The binding threshold of a well with an algebraic tail in three dimensions

(a) A particle in three dimensions has H = −∇² + V with V = gP and P = 1/(1 + r²)² − 2/(1 + r²)³ (ħ²/2m = 1). Enclose the coupling g* > 0 above which it has a negative level with angular momentum ℓ = 2.
(b) As in (a), with P = 1/(1 + r²)² − 3/(1 + r²)³.
(c) As in (a), with P = 1/(1 + r²)² − 5/(1 + r²)³.

Bounds are rounded outwards (lower ones down, upper ones up). Gaps and percentages come from the rounded numbers as printed.

(a) Writing ψ = r²Yf(r), with Y a spherical harmonic, makes f a radial function in 7 dimensions, with ∇²f = f″ + 6f′/r and weight r⁶. Put y = 1/(1 + r²) ∈ (0, 1], so that y′ = −2ry², r² = 1/y − 1 and P = y² − 2y³. For real W(r), integrating ‖f′ + Wf‖² by parts gives H = A†A + U, with A = d/dr + W and U = V + div W − W², where div W = W′ + 6W/r. As A†A ≥ 0, H ≥ inf U, and a number lies under U if the difference can be written with no negative term. If U ≥ 0 at some g, nothing binds there or at any smaller g.

At g = 102, W = r(5y + 21y²/2) has
  div W = 25y + 83y²/2 + 42y³ and W² = 25y + 80y² + 21y³/4 − 441y⁴/4
  U = 127y²/2 − 669y³/4 + 441y⁴/4 = (441/4)y²(y − 223/294)² + 55y²/784 ≥ 0
so g* ≥ 102.

Take f = φ = y⁷. Averaging over the normalized φ², ⟨yⁿ⁺¹⟩/⟨yⁿ⟩ = (2n + 21)/(2(n + 14)), so ⟨y⟩ = 3/4, ⟨y²⟩ = 23/40 and ⟨y³⟩ = 115/256. Then
  kinetic = ⟨196y − 196y²⟩ = 147 − 1127/10 = 343/10
  potential/g = ⟨y² − 2y³⟩ = 23/40 − 115/128 = −207/640
so it binds once g > (343/10)/(207/640) = 21952/207, and g* ≤ 21952/207 < 106.1.

So 102.0 ≤ g* ≤ 106.1, a gap of 3.9% of g* itself. Numerically (uncertified) g* ≈ 105.09. On the same scale the lower bound misses it by 2.9%, and the upper by 0.96%.

(b) Put y = 1/(1 + r²) ∈ (0, 1], so that y′ = −2ry², r² = 1/y − 1 and P = y² − 3y³.

At g = 40, W = r(5y + 7y²) has
  div W = 25y + 31y² + 28y³ and W² = 25y + 45y² − 21y³ − 49y⁴
  U = 26y² − 71y³ + 49y⁴ = 49y²(y − 71/98)² + 55y²/196 ≥ 0
so g* ≥ 40.

Take f = φ = y⁵. Averaging over the normalized φ², ⟨yⁿ⁺¹⟩/⟨yⁿ⟩ = (2n + 13)/(2(n + 10)), so ⟨y⟩ = 13/20, ⟨y²⟩ = 39/88 and ⟨y³⟩ = 221/704. Then
  kinetic = ⟨100y − 100y²⟩ = 65 − 975/22 = 455/22
  potential/g = ⟨y² − 3y³⟩ = 39/88 − 663/704 = −351/704
so it binds once g > (455/22)/(351/704) = 1120/27, and g* ≤ 1120/27 < 41.49.

So 40.00 ≤ g* ≤ 41.49, a gap of 3.6% of g* itself. Numerically (uncertified) g* ≈ 41.187. On the same scale the lower bound misses it by 2.9%, and the upper by 0.74%.

(c) Put y = 1/(1 + r²) ∈ (0, 1], so that y′ = −2ry², r² = 1/y − 1 and P = y² − 5y³.

At g = 35/2, W = r(5y + 11y²/2) has
  div W = 25y + 53y²/2 + 22y³ and W² = 25y + 30y² − 99y³/4 − 121y⁴/4
  U = 14y² − 163y³/4 + 121y⁴/4 = (121/4)y²(y − 163/242)² + 535y²/1936 ≥ 0
so g* ≥ 35/2.

Take f = (1 + 4y)φ with φ = y⁴. Averaging over the normalized φ², ⟨yⁿ⁺¹⟩/⟨yⁿ⟩ = (2n + 9)/(2(n + 8)), so ⟨y⟩ = 9/16, ⟨y²⟩ = 11/32, ⟨y³⟩ = 143/640, ⟨y⁴⟩ = 39/256 and ⟨y⁵⟩ = 221/2048. Then
  kinetic = ⟨64y + 576y² + 960y³ − 1600y⁴⟩ = 36 + 198 + 429/2 − 975/4 = 819/4
  potential/g = ⟨y² + 3y³ − 24y⁴ − 80y⁵⟩ = 11/32 + 429/640 − 117/32 − 1105/128 = −451/40
so it binds once g > (819/4)/(451/40) = 8190/451, and g* ≤ 8190/451 < 18.16.

So 17.50 ≤ g* ≤ 18.16, a gap of 3.7% of g* itself. Numerically (uncertified) g* ≈ 17.929. On the same scale the lower bound misses it by 2.4%, and the upper by 1.3%.